Binary alloy on the pyrochlore lattice, with V₁, V₂, V₃ and W

The infinite pyrochlore lattice has sites (0,0,0), (1,1,0), (1,0,1), (0,1,1), repeated with periods (2,2,0), (2,0,2) and (0,2,2), with metric R² = x² + y² + z². Each site has an occupation n = 0 or 1, and H = Σ V nᵢnⱼ + Σ W nᵢnⱼnₖ, counting each pair once, with couplings labelled by symmetry class. A solute atom has n = 1, and a host atom n = 0. W acts on every image of the straight row (0,0,0), (1,1,0), (2,2,0) (3 per site).

class | R² | example | pairs per site
1 | 2 | (0,0,0) to (1,1,0) | 3
2 | 6 | (0,0,0) to (2,−1,1) | 6
3 | 8 | (0,0,0) to (−2,2,0), no site at its midpoint | 3

Bound the least energy per site E₀ at each concentration θ from 0 to 1/3, for (V₁, V₂, V₃, W) = (5, 4, −1, 1) and (−3, 1, 1, 1).

With spatial averages θ = ⟨n⟩, P = ⟨nᵢnⱼ⟩ and T = ⟨nᵢnⱼnₖ⟩, the energy per site is E = 3V₁P₁ + 6V₂P₂ + 3V₃P₃ + 3WT. An inequality that holds in every state of a small cluster can be averaged over all the cluster's symmetry images. That makes it a linear constraint on these moments in any configuration, periodic or not. Below, a, b, c, … are the values on a cluster's sites, in order, and brackets give the classes of their pairs. Coexisting domains of two structures attain the chord between their points (θ, E). Kanamori's method proves a chord to be E₀ by writing E minus the chord as a sum of nonnegative terms.

For (5, 4, −1, 1), E = 15P₁ + 24P₂ − 3P₃ + 3T. A search of periodic cells suggests these structures, with moments (θ, P₁, P₂, P₃, T):
I: the pure host; (0, 0, 0, 0, 0); E = 0
II: solute atoms only where x + y + z ≡ 0 mod 4 (4-site cell, space group R-3m); (1/4, 0, 0, 1/4, 0); E = −3/4
III: solute atoms only at (0,0,0), (1,1,0), (0,4,0), with periods (2,0,2), (0,2,2), (2,2,−4) (8-site cell, space group C2/m); (3/8, 1/12, 1/12, 3/8, 1/24); E = 9/4

On the pair a (0,0,0), b (−2,2,0) [in class 3], L₁ = ⟨b(1−a)⟩ = θ − P₃ ≥ 0.
Chord I–II is exact, as E + 3θ = 3L₁ + 15P₁ + 24P₂ + 3T ≥ 0.
On the tetrahedron a (−1,−1,0), b (0,0,0), c (1,0,1), d (0,1,1) [ab, bc, bd, cd in class 1; ac, ad in 2], the integer N = a+b+c+d has ⟨N⟩ = 4θ and ⟨N²⟩ = 4θ + 8P₁ + 4P₂, so (N−1)(N−2) ≥ 0 gives L₂ = 1 − 4θ + 4P₁ + 2P₂ ≥ 0.
On (4,0,0), (2,2,0), (1,0,1) [bc in 2; ab in 3; ac in a further class 4, with R² = 10], (b+c−a)(b+c−a−1) ≥ 0 gives θ + P₂ − P₃ − P₄ ≥ 0. On the tetrahedron a (2,1,−1), b (3,−1,0), c (0,0,0), d (1,0,1) [cd in 1; ab, ac, ad, bd in 2; bc in 4], N = a+b+c+d has ⟨N⟩ = 4θ and ⟨N²⟩ = 4θ + 2P₁ + 8P₂ + 2P₄, so (N−1)(N−2) ≥ 0 gives 1 − 4θ + P₁ + 4P₂ + P₄ ≥ 0. Adding these two cancels P₄ and leaves L₃ = 1 − 3θ + P₁ + 5P₂ − P₃ ≥ 0.
On a (2,1,−1), b (1,2,−1), c (0,0,0), d (1,1,0), e (2,2,0), f (1,0,1), g (0,1,1), k (3,2,1), l (2,0,2), add these lines, whose means follow the arrows:
  −(e + f) − 2(a + b + c + g) − 4d → −14θ
  2(ad + bd + cd + dg) + ab + ae + cg + de + df + fg − (ek + fl) → 12P₁
  2bc + ac + ak + bg + dk + dl + ef + gl + kl → 10P₂
  −(el + fk) → −2P₃
  bf + ce − (bk + cl) → 0, in a further class 3′, with R² = 8
  2(bek + cfl) → 4T
Over 2⁹ states the least sum is −4, so L₄ = 2 − 7θ + 6P₁ + 5P₂ − P₃ + 2T ≥ 0.
On the sites of L₄, add:
  −2(a + b + c + e + f + g) − 3(k + l) − 5d → −23θ
  ab + ad + ae + bd + be + cd + cf + cg + de + df + dg + fg → 12P₁
  3(ak + dk + dl + gl + kl) + ac + af + bc + bg + ef + eg → 21P₂
  bf + ce − 2ag → 0, in class 3′
  3adg → 3T
Over 2⁹ states the least sum is −6, so L₅ = 6 − 23θ + 12P₁ + 21P₂ + 3T ≥ 0.
Chord II–III is not proved: E − (24θ − 171/25) = (18/25)L₂ + (51/25)L₃ + (24/25)L₄ + (9/25)L₅ ≥ 0 falls 9/100 short.

A linear program at fixed θ also bounds E₀, starting from the range that the one-site moment leaves each term alone (Fréchet's inequalities). At the θ of II these already give E₀ ≥ −3/4, which it attains. The L add nothing there.

For (−3, 1, 1, 1), E = −9P₁ + 6P₂ + 3P₃ + 3T. The candidates are:
I: θ = 0, E = 0
IV: solute atoms only at (0,0,0), (3,3,0), (3,0,3), (0,3,3), with periods (4,0,0), (0,4,0), (0,0,4) (16-site cell, space group P-43m); (1/4, 1/8, 0, 0, 0); E = −9/8
V: solute atoms only where 3x + z ≡ 0, 1, 3, 4 mod 12 (24-site cell, space group P2/c); (1/3, 1/6, 1/36, 1/18, 0); E = −7/6

On (−1,−1,0), (0,0,0), (1,0,1) [ab, bc in 1; ac in 2], (a−b+c)(a−b+c−1) ≥ 0 gives L₆ = θ − 2P₁ + P₂ ≥ 0.
Chord I–IV is exact, as E + (9/2)θ = (9/2)L₆ + (3/2)P₂ + 3P₃ + 3T ≥ 0.
On (0,0,0), (1,1,0), (2,2,0) [ab, bc in class 1; abc in T], L₇ = ⟨b(1−a)(1−c)⟩ = θ − 2P₁ + T ≥ 0.
On a (−1,0,−1), b (0,0,0), c (−2,2,0), d (0,1,1) [ab, bd in 1; ac, ad, cd in 2; bc in 3], N = a−b+c+d has ⟨N⟩ = 2θ and ⟨N²⟩ = 4θ − 4P₁ + 6P₂ − 2P₃, so N(N−1) ≥ 0 gives L₈ = θ − 2P₁ + 3P₂ − P₃ ≥ 0.
On the tetrahedron a (4,0,0), b (2,2,0), c (1,0,1), d (3,1,2) [ad, bc, bd, cd in 2; ab in 3; ac in 4], N = a+b+c+d has ⟨N⟩ = 4θ and ⟨N²⟩ = 4θ + 8P₂ + 2P₃ + 2P₄, so (N−1)(N−2) ≥ 0 gives 1 − 4θ + 4P₂ + P₃ + P₄ ≥ 0. On the tetrahedron a (0,0,0), b (1,1,0), c (−2,2,0), d (−2,0,2) [ab in 1; ac, ad, cd in 3; bc in 4; bd in a further class 5, with R² = 14], N = a−b+c+d has ⟨N⟩ = 2θ and ⟨N²⟩ = 4θ − 2P₁ + 6P₃ − 2P₄ − 2P₅, so N(N−1) ≥ 0 gives θ − P₁ + 3P₃ − P₄ − P₅ ≥ 0. On the tetrahedron a (0,0,0), b (2,3,1), c (3,1,2), d (1,2,3) [bc, bd, cd in 2; ab, ac, ad in 5], N = a+b+c+d has ⟨N⟩ = 4θ and ⟨N²⟩ = 4θ + 6P₂ + 6P₅, so (N−1)(N−2) ≥ 0 gives 1 − 4θ + 3P₂ + 3P₅ ≥ 0. Adding these three with weights 3, 3 and 1 cancels P₄ and P₅ and leaves L₉ = 4 − 13θ − 3P₁ + 15P₂ + 12P₃ ≥ 0.
Chord IV–V is not proved: E − (−(1/2)θ − 32/29) = (27/29)L₆ + (165/58)L₇ + (9/29)L₈ + (8/29)L₉ + (9/58)T ≥ 0 falls 3/29 short, at moments (8/29, 4/29, 0, 0, 0) for which no structure was found.
The formation energies E − 3θ are −15/8 (IV) and −13/6 (V). At θ = 1/3 the linear program's bound, with Fréchet's inequalities always kept, drops from −19/15 to −29/21 without L₆, −38/27 without L₇, −31/24 without L₈ and −3/2 without L₉. No other single L matters there.

The searches whose results were kept took 0.7 s, with candidate clusters and inequalities already listed.